Spin-3/2 Ising model on the A15 lattice, with J₁, J₂, J₃ and D

The infinite A15 lattice has sites (0,0,0), (2,2,2) of type A and (0,2,−1), (2,−1,0), (2,1,0), (0,2,1), (−1,0,2), (1,0,2) of type B, repeated with periods (4,0,0), (0,4,0) and (0,0,4), with metric R² = x² + y² + z². Each site has a doubled spin S = ±1 or ±3, and H = Σ J SᵢSⱼ + Σ D Sᵢ², counting each pair once, with couplings labelled by symmetry class.

class | R² | example | pairs per site
1 | 4 | (2,−1,0) to (2,1,0), B–B | 3/4
2 | 5 | (0,0,0) to (2,1,0), A–B | 3
3 | 6 | (2,1,0) to (0,2,1), B–B | 3

Bound the ground-state energy per site, E₀, for (J₁, J₂, J₃, D) = (6, −2, −2, 1), (−12, 6, 10, 5) and (20, 13, 17, 37).

With spatial averages Q = ⟨S²⟩ and C = ⟨SᵢSⱼ⟩, the energy per site is E = (3/4)J₁C₁ + 3J₂C₂ + 3J₃C₃ + (1/4)DQ_A + (3/4)DQ_B. An inequality that holds in every state of a small cluster can be averaged over all the cluster's symmetry images. That makes it a linear constraint on these moments in any configuration, periodic or not. Below, a, b, c, … are the values on a cluster's sites, in order, and brackets give the classes of their pairs. Each step adds a constraint that the last optimum violates, and minimizes E again. The steps were picked from a wider search, with the final certificate known.

For (6, −2, −2, 1), E = (1/4)Q_A + (3/4)Q_B + (9/2)C₁ − 6C₂ − 6C₃. Term by term, E ≥ −295/2 at the moments (Q_A, Q_B, C₁, C₂, C₃) = (1, 1, −9, 9, 9).
On the pair a (0,0,0), b (2,1,0) [types AB; in class 2], L₁ = ⟨(a−b)²⟩ = Q_A + Q_B − 2C₂ ≥ 0. It was −16 at the last optimum; now linear programming gives E ≥ −279/2 at (9, 9, −9, 9, 9).
On the triangle a (2,−1,0), b (0,0,0), c (2,1,0) [types BAB; ac in class 1; ab, bc in 2], ⟨(a−b+c)²⟩ = Q_A + 2Q_B + 2C₁ − 4C₂ ≥ 1, as the sum is odd, so L₂ = −1 + Q_A + 2Q_B + 2C₁ − 4C₂ ≥ 0. It was −28; now E ≥ −195/2 at (9, 9, −9, 2, 9).
On (2,−1,0), (2,1,0), (1,0,2) [types BBB; ab in 1; ac, bc in 3], (2a+2b−3c)² ≥ 1 gives L₃ = −1 + 17Q_B + 8C₁ − 24C₃ ≥ 0. It was −136; now E ≥ −141/2 at (9, 9, 5, 9, 8).
On the sites of L₂, (2a−3b+2c)² ≥ 1 gives L₄ = −1 + 9Q_A + 8Q_B + 8C₁ − 24C₂ ≥ 0. It was −24; now E ≥ −135/2 at (9, 9, −1, 6, 6).
On the tetrahedron a (2,−1,0), b (2,1,0), c (1,0,2), d (3,0,2) [types BBBB; ab, cd in 1; ac, ad, bc, bd in 3], ⟨(c+d−a−b)²⟩ = 4Q_B + 4C₁ − 8C₃, so L₅ = Q_B + C₁ − 2C₃ ≥ 0. It was −4; now E ≥ −60 at (9, 9, 8, 9, 17/2).
On the sites of L₂, ⟨(a−2b+c)²⟩ = 4Q_A + 2Q_B + 2C₁ − 8C₂, so L₆ = 2Q_A + Q_B + C₁ − 4C₂ ≥ 0. It was −1; now E ≥ −117/2 at (9, 9, 5, 8, 7).
The certificate is E + 117/2 = 3L₅ + (3/2)L₆ + (11/4)(9 − Q_A) + (15/4)(9 − Q_B), in which no term is negative. From above, a search of periodic cells suggests S = +3 everywhere. Per cell SᵢSⱼ sums to 54 over 6, 216 over 24 and 216 over 24 pairs, and the moments are (9, 9, 9, 9, 9), so E₀ = −117/2.
Relative to the ordering energy (a uniformly random configuration’s energy minus this one’s), 5 + 117/2 = 127/2, the gap went 140%, 128%, 61%, 19%, 14%, 2.4%, 0, and dropping one constraint reopens it to 14% (L₅) or 2.4% (L₆).

For (−12, 6, 10, 5), E = (5/4)Q_A + (15/4)Q_B − 9C₁ + 18C₂ + 30C₃. With L₁ to L₆, E ≥ −508 at (1, 1, 9, −9, −9).
On the sites of L₁, L₇ = ⟨(a+b)²⟩ = Q_A + Q_B + 2C₂ ≥ 0. It was −16; now E ≥ −468 at (9, 9, 9, −9, −9).
On (2,1,0), (0,2,1), (1,0,2) [types BBB; all pairs in class 3], (a+b+c)² ≥ 1 gives L₈ = −1 + 3Q_B + 6C₃ ≥ 0. It was −28; now E ≥ −328 at (9, 9, 9, −9, −13/3).
On (0,0,0), (2,1,0), (0,2,1) [types ABB; ab, ac in 2; bc in 3], (a+b+c)² ≥ 1 gives L₉ = −1 + Q_A + 2Q_B + 4C₂ + 2C₃ ≥ 0. It was −56/3; now E ≥ −244 at (9, 9, 9, −13/3, −13/3).
On the sites of L₈, ab + ac + bc ≥ −9 in all 4³ states, so L₁₀ = 3 + C₃ ≥ 0. It was −4/3; now E ≥ −216 at (9, 9, 9, −5, −3).
On the sites of L₉, ab + ac + bc ≥ −9 in all 4³ states, so L₁₁ = 9 + 2C₂ + C₃ ≥ 0. It was −4; now E ≥ −580/3 at (19/3, 19/3, 9, −3, −3).
On (2,−1,0), (2,1,0) [types BB; in class 1], ⟨(b−a)²⟩ = 2Q_B − 2C₁, so L₁₂ = Q_B − C₁ ≥ 0. It was −8/3; now E ≥ −190 at (1, 9, 9, −3, −3).
On the sites of L₉, ⟨(2a+b+c)²⟩ = 4Q_A + 2Q_B + 8C₂ + 2C₃, so L₁₃ = 2Q_A + Q_B + 4C₂ + C₃ ≥ 0. It was −4; now E ≥ −375/2 at (3, 9, 9, −3, −3).
On the tetrahedron a (0,0,0), b (2,1,0), c (0,2,1), d (1,0,2) [types ABBB; ab, ac, ad in 2; bc, bd, cd in 3], L₁₄ = ⟨(a+b+c+d)²⟩ = Q_A + 3Q_B + 6C₂ + 6C₃ ≥ 0. It was −6; now E ≥ −180 at (9, 9, 9, −3, −3).
The certificate is E + 180 = 12L₁₀ + 3L₁₄ + (7/4)(9 − Q_A) + (21/4)(9 − Q_B) + 9(9 − C₁). Take S = −3 where x + z ≡ 1 mod 2; otherwise S = +3 (8-site cell). Per cell SᵢSⱼ sums to 54 over 6, −72 over 24 and −72 over 24 pairs, which matches the optimum, so E₀ = −180.
Relative to the ordering energy, 25 + 180 = 205, the gap went 160%, 140%, 72%, 31%, 18%, 6.5%, 4.9%, 3.7%, 0, and dropping one constraint reopens it to 7.8% (L₁₀) or 3.7% (L₁₄). For general couplings the multipliers are 3J₃ − 3J₂ on L₁₀, J₂/2 on L₁₄, (2J₂ − D)/4 on (9 − Q_A), (6J₂ − 3D)/4 on (9 − Q_B) and −3J₁/4 on (9 − C₁). Varying D alone, the proof holds for D ≤ 12.

For (20, 13, 17, 37), E = (37/4)Q_A + (111/4)Q_B + 15C₁ + 39C₂ + 51C₃. With L₁ to L₁₄, E ≥ −547/5 at (17/5, 19/3, −9, −11/15, −3).
On the sites of L₂, (a+b+c)² ≥ 1 gives L₁₅ = −1 + Q_A + 2Q_B + 2C₁ + 4C₂ ≥ 0. It was −88/15; now E ≥ −66 at (1, 19/3, −17/3, −1/3, −3).
On the sites of L₅, ⟨(a+b+c+d)²⟩ = 4Q_B + 4C₁ + 8C₃, so L₁₆ = Q_B + C₁ + 2C₃ ≥ 0. It was −16/3; now E ≥ −432/29 at (45/29, 9, −127/29, −71/29, −67/29).
On (0,0,0), (2,1,0), (2,−2,2) [types ABA; ab in 2; ac in a further class 4, with R² = 12; bc in a further class 5, with R² = 13], (a+b−c)² ≥ 1 gives −1 + 2Q_A + Q_B + 2C₂ − 2C₄ − 2C₅ ≥ 0. On a (0,0,0), b (2,1,0), c (0,2,1), d (1,0,2), e (2,2,2) [types ABBBA; ab, ac, ad, be, ce, de in 2; bc, bd, cd in 3; ae in 4], ⟨(a+b+c+d+e)²⟩ = 2Q_A + 3Q_B + 12C₂ + 6C₃ + 2C₄ ≥ 1, so −1 + 2Q_A + 3Q_B + 12C₂ + 6C₃ + 2C₄ ≥ 0. On a (2,−1,0), b (0,0,0), c (2,1,0), d (1,0,2), e (3,0,2) [types BABBB; ac, de in 1; ab, bc, bd in 2; ad, ae, cd, ce in 3; be in 5], ⟨(a+b+c+d+e)²⟩ = Q_A + 4Q_B + 4C₁ + 6C₂ + 8C₃ + 2C₅ ≥ 1, so −1 + Q_A + 4Q_B + 4C₁ + 6C₂ + 8C₃ + 2C₅ ≥ 0. Adding these three cancels C₄ and C₅ and leaves L₁₇ = −3 + 5Q_A + 8Q_B + 4C₁ + 20C₂ + 14C₃ ≥ 0. It was −640/29; now E ≥ 32/5 at (13/5, 1, −1/3, −3/5, −1/3).
On (2,1,0), (0,−2,1), (3,0,2) [types BBB; ac in 3; ab, bc in a further class 6, with R² = 14], (a−b+c)² ≥ 1 gives −1 + 3Q_B + 2C₃ − 4C₆ ≥ 0. On (−2,1,0), (2,1,0), (1,0,2) [types BBB; bc in 3; ac in 6; ab in a further class 7, with R² = 16], (b+c−a)² ≥ 1 gives −1 + 3Q_B + 2C₃ − 2C₆ − 2C₇ ≥ 0. On a (0,2,−1), b (0,0,0), c (−2,1,0), d (2,1,0), e (0,2,1), f (−1,0,2), g (1,0,2) [types BABBBBB; ae, fg in 1; ab, bc, bd, be, bf, bg in 2; ac, ad, ce, cf, de, dg, ef, eg in 3; af, ag, cg, df in 6; cd in 7], ⟨(a+2b+c+d+2e+f+g)²⟩ = 4Q_A + 9Q_B + 6C₁ + 28C₂ + 24C₃ + 8C₆ + 2C₇ ≥ 1, so −1 + 4Q_A + 9Q_B + 6C₁ + 28C₂ + 24C₃ + 8C₆ + 2C₇ ≥ 0. Adding these three with weights 3, 2 and 2 cancels C₆ and C₇ and leaves L₁₈ = −7 + 8Q_A + 33Q_B + 12C₁ + 56C₂ + 58C₃ ≥ 0. It was −152/15; now E ≥ 22/3 at (1, 13/9, −1/3, −2/9, −5/9).
The certificate is E − 22/3 = (5/6)L₈ + 7L₁₆ + (5/4)L₁₇ + (1/4)L₁₈ + (−1 + Q_A). Take S = −3 at (0,−2,−3); S = +3 at (4,2,3); S = −1 at (−2,1,−4), (2,1,−4), (−2,3,−4), (2,3,−4), (4,−2,−3), (0,2,−3), (3,0,−2), (5,0,−2), (3,4,−2), (5,4,−2), (0,2,−1), (4,2,−1), (−2,−1,0), (2,−1,0), (0,0,0), (0,4,0), (−2,5,0), (2,5,0), (0,2,1), (4,2,1), (−2,−2,2), (2,−2,2), (3,0,2), (5,0,2), (−2,2,2), (2,2,2), (3,4,2), (5,4,2), (0,−2,3), (0,0,4), (4,0,4), (−2,1,4), (2,1,4), (−2,3,4), (2,3,4), (0,4,4), (4,4,4), (4,−2,5), (4,2,5), (−2,−2,6), (2,−2,6), (−1,0,6), (1,0,6), (−1,4,6), (1,4,6), (4,−2,7), (4,2,7); otherwise S = +1, with periods (8,0,0), (0,8,0), (0,0,12) (96-site cell). Per cell SᵢSⱼ sums to −8 over 72, −64 over 288 and −128 over 288 pairs, and the moments are (1, 11/9, −1/9, −2/9, −4/9), so 22/3 ≤ E₀ ≤ 61/6. The gap, 7·(2/9) + (5/4)·(2/3) + (1/4)·(16/9) = 17/6, comes from L₁₆ = 2/9, L₁₇ = 2/3 and L₁₈ = 16/9. The search did not close it.
Relative to the ordering energy, 185 − 61/6 = 1049/6, the gap went 68%, 44%, 14%, 2.2%, 1.6%, and dropping one constraint widens it to 1.8% (L₈), 27% (L₁₆), 7.3% (L₁₇) or 2.2% (L₁₈). The simpler choice of S = +3 at (0,−2,−3); S = +1 at (1,0,−6), (2,1,−4), (2,3,−4), (0,2,−3), (3,0,−2), (5,0,−2), (0,2,−1), (4,2,−1), (−2,−1,0), (2,−1,0), (0,0,0), (0,4,0), (−2,5,0), (2,5,0), (0,2,1), (3,0,2), (5,0,2), (−2,2,2), (2,2,2), (3,4,2), (0,−2,3), (0,2,3), (2,−1,4), (2,5,4), (0,2,5), (−1,0,6), (1,0,6); otherwise S = −1, with periods (8,0,0), (0,8,0), (4,4,8) (64-site cell) has moments (1, 7/6, −1/12, −5/24, −5/12), so the certificate's nonzero terms are L₁₆ = 1/4, L₁₇ = 1 and L₁₈ = 8/3, and it lies 7·(1/4) + (5/4)·1 + (1/4)·(8/3) = 11/3 above the lower bound.

The searches whose results were kept took 3 s.